Klein–Gordon levels of a spinless particle in the Tietz potential, from both sides

In the continuum in two dimensions (ħ = c = 1, unit mass), (E − V)²ψ = (1 − ∇²)ψ with V = −0.45/(r(1 + 0.005r)²). The less singular solution is taken at r = 0. Bound the lowest positive E for |m| = 1, |m| = 2 and |m| = 3. Errors are relative to the binding energy 1 − E.

Bounds are rounded outwards (lower ones down, upper ones up). Errors come from the printed numbers.

In each sector, and for any φ(r), completing a square gives 1 − ∇² ≥ M = 1 + φ′ + (2|m| + 1)φ/r − φ². A solution needs (E − V)² ≥ M somewhere, and V ≤ 0, so E ≥ inf L with L = V + √M. From above, a trial energy E < 1 is at or above the level once ⟨(E − V)²⟩ ≥ 1 + ⟨p²⟩ in some state, so any reduced radial function u gives E ≤ ⟨V⟩ + √(1 + ⟨p²⟩ − ⟨V²⟩ + ⟨V⟩²). From a simple start, and with coefficients from convex optimization, each step adds the term that does best and can be rounded and proved in interval arithmetic, with near ties going to the shorter formula. A few of the others, picked by rank, are compared with it, using unrounded and uncertified optima. The tables give L at a few radii, the lower bound's error, and the time to round and prove it. Errors are measured from the middle of a validated node count's interval.

Take |m| = 1. As V ≥ −0.45/r, N = ½ + √(1 − 0.2025) ≈ 1.39303 gives E ≥ N/√(N² + 0.2025) ≥ 0.9515 (9.9%).
1. With φ = 0.15/r + 0.298, M = 0.2775/r² + 0.8046/r + 0.911196 and L ≥ 0.9545, tightest at r ≈ 3.0 and ∞.
2. Adding r/(20 + r) removes 84% of the error. That gain would be 96% as large with r e^(−0.2r) and 52% with r/(400 + r²). With φ = 0.107/r + 0.31 − 0.016r/(20 + r), M = 0.202551/r² + 0.86366/r + 0.9039 − 0.060576/(20 + r) + 0.00992r/(20 + r) + 0.016r/(20 + r)² − 0.000256r²/(20 + r)² and L ≥ 0.95567, tightest at r ≈ 4.4.
3. Adding r e^(−0.05r) removes 98% of the error. That gain would be 99% as large with e^(−0.1r) and 52% with 1/√r. With φ = 0.107/r + 0.30732 − 0.0136r/(20 + r) + 0.000573r e^(−0.05r), φ′ + 3φ/r = 0.214/r² + 0.92196/r − 0.0136(80 + 3r)/(20 + r)² + 0.00002865(80 − r)e^(−0.05r) and L ≥ 0.9558831, tightest at r ≈ 6.9.
4. Adding r/(100 + r²) removes 55% of the error. That gain would be 130% as large with r/√(100 + r²) (which couldn't be rounded and proved) and 23% with e^(−0.5r). With φ = 0.106972/r + 0.30736 − 0.0137r/(20 + r) + 0.00064r e^(−0.05r) − 0.00665r/(100 + r²), φ′ + 3φ/r = 0.213944/r² + 0.92208/r − 0.0137(80 + 3r)/(20 + r)² + 0.000032(80 − r)e^(−0.05r) − 0.0133(200 + r²)/(100 + r²)² and L ≥ 0.9558861, tightest at r ≈ 3.1 and 8.6.
A node count gives 0.955888508 < E < 0.955888509.
step | L(1) | L(2.9) | L(5.5) | L(9.2) | L(20) | error | time
1 | 0.9663 | 0.9545 | 0.9553 | 0.9563 | 0.9572 | 3.1% | 50 ms
2 | 0.95723 | 0.95580 | 0.95571 | 0.95598 | 0.95668 | 0.50% | 0.1 s
3 | 0.9558862 | 0.9558862 | 0.9558842 | 0.9558872 | 0.956044 | 0.012% | 0.3 s
4 | 0.9558971 | 0.9558862 | 0.9558871 | 0.9558863 | 0.955996 | 0.0055% | 0.4 s
u = r^(3/2) e^(−0.33r) has ⟨p²⟩ = 0.1089, ⟨V⟩ ≈ −0.094695 and ⟨V²⟩ ≈ 0.013858, so the root is about 1.050718 and E ≤ 0.95603 (0.32%). u = r^1.39 e^(−0.306r) has ⟨p²⟩ ≈ 0.1093719344, ⟨V⟩ ≈ −0.0947629509 and ⟨V²⟩ ≈ 0.0144833230, so the root is about 1.0506515256 and E ≤ 0.955888575 (0.00015%). The Schrödinger level, near 0.95929 with its rest mass, is too high by about 7.7%.

Take |m| = 2. As V ≥ −0.45/r, N = ½ + √(4 − 0.2025) ≈ 2.44872 gives E ≥ N/√(N² + 0.2025) ≥ 0.9835 (32%).
1. With φ = 0.3/r + 0.161, M = 1.11/r² + 0.7084/r + 0.974079 and L ≥ 0.98679, tightest at r ≈ 11.
2. Adding r e^(−0.05r) removes 91% of the error. That gain would be 99% as large with r/(400 + r²). With φ = 0.15/r + 0.1577 + 0.00207r e^(−0.05r), M = 0.5775/r² + 0.74119/r + 0.97513071 + 0.011799e^(−0.05r) − 0.000756378r e^(−0.05r) − 0.0000042849r²e^(−0.1r) and L ≥ 0.987474, tightest at r ≈ 8.0 and 21.
3. Adding e^(−0.5r) removes 62% of the error. That gain would be 99% as large with r/(50 + r). With φ = 0.15/r + 0.1575 + 0.001992r e^(−0.05r) − 0.0578e^(−0.5r), φ′ + 5φ/r = 0.6/r² + 0.7875/r + 0.0000996(120 − r)e^(−0.05r) + 0.0289(r − 10)e^(−0.5r)/r and L ≥ 0.987515, tightest at r ≈ 3.9, 9.0 and 18.
A node count gives 0.987540500 < E < 0.987540501.
step | L(5) | L(9.6) | L(16) | L(23) | L(40) | error | time
1 | 0.99144 | 0.98684 | 0.98717 | 0.98775 | 0.98842 | 6.0% | 50 ms
2 | 0.987951 | 0.987496 | 0.987497 | 0.987482 | 0.987877 | 0.53% | 0.2 s
3 | 0.987534 | 0.987516 | 0.987517 | 0.987537 | 0.987951 | 0.20% | 0.3 s
u = r^(5/2) e^(−0.18r) has ⟨p²⟩ = 0.0324, ⟨V⟩ ≈ −0.02839840 and ⟨V²⟩ ≈ 0.00106401, so the root is about 1.01594412 and E ≤ 0.9875458 (0.043%). u = r^2.43 e^(−0.177r) has ⟨p²⟩ ≈ 0.033166695, ⟨V⟩ ≈ −0.028773008 and ⟨V²⟩ ≈ 0.001101173, so the root is about 1.016313637 and E ≤ 0.98754063 (0.0010%).

Take |m| = 3. As V ≥ −0.45/r, N = ½ + √(9 − 0.2025) ≈ 3.46606 gives E ≥ N/√(N² + 0.2025) ≥ 0.99167 (78%).
1. With φ = 0.7/r + 0.1, M = 3.71/r² + 0.56/r + 0.99 and L ≥ 0.99488, tightest at r ≈ 23.
2. Adding 1/(100 + r) removes 94% of the error. That gain would be 93% as large with e^(−0.01r). With φ = 0.034/r + 0.0969 + 3.4/(100 + r), M = 0.202844/r² + 0.6717108/r + 0.99061039 + 23.5688/(r(100 + r)) − 0.65892/(100 + r) − 14.96/(100 + r)² and L ≥ 0.99529, tightest at r ≈ 26.
3. Adding e^(−0.02r) removes 98% of the error. That gain would be 99.6% as large with r e^(−0.01r). With φ = 0.03395/r + 0.09 + 5.375/(100 + r) − 0.014894e^(−0.02r), φ′ + 7φ/r = 0.2037/r² + 0.63/r + 10.75(350 + 3r)/(r(100 + r)²) + 0.00029788(r − 350)e^(−0.02r)/r and L ≥ 0.9953156, tightest at r ≈ 20 and 45.
A node count gives 0.995316106 < E < 0.995316107.
step | L(10) | L(21) | L(31) | L(44) | L(70) | error | time
1 | 0.99990 | 0.99491 | 0.99506 | 0.99545 | 0.99585 | 9.3% | 50 ms
2 | 0.995528 | 0.995300 | 0.995295 | 0.995328 | 0.995389 | 0.56% | 0.1 s
3 | 0.99532484 | 0.99531561 | 0.99531593 | 0.99531562 | 0.99532095 | 0.011% | 0.2 s
u = r^(7/2) e^(−0.12r) has ⟨p²⟩ = 9/625 = 0.0144, ⟨V⟩ ≈ −0.01182992 and ⟨V²⟩ ≈ 0.00017677, so the root is about 1.00715598 and E ≤ 0.9953261 (0.21%). u = r^3.38 e^(−0.12r) has ⟨p²⟩ ≈ 0.015443787, ⟨V⟩ ≈ −0.012355373 and ⟨V²⟩ ≈ 0.000193977, so the root is about 1.007671804 and E ≤ 0.99531644 (0.0071%).

Without the node counts, the best bounds above put the steps from one of these levels to the next between 0.031626 and 0.031655, and between 0.007774 and 0.007802.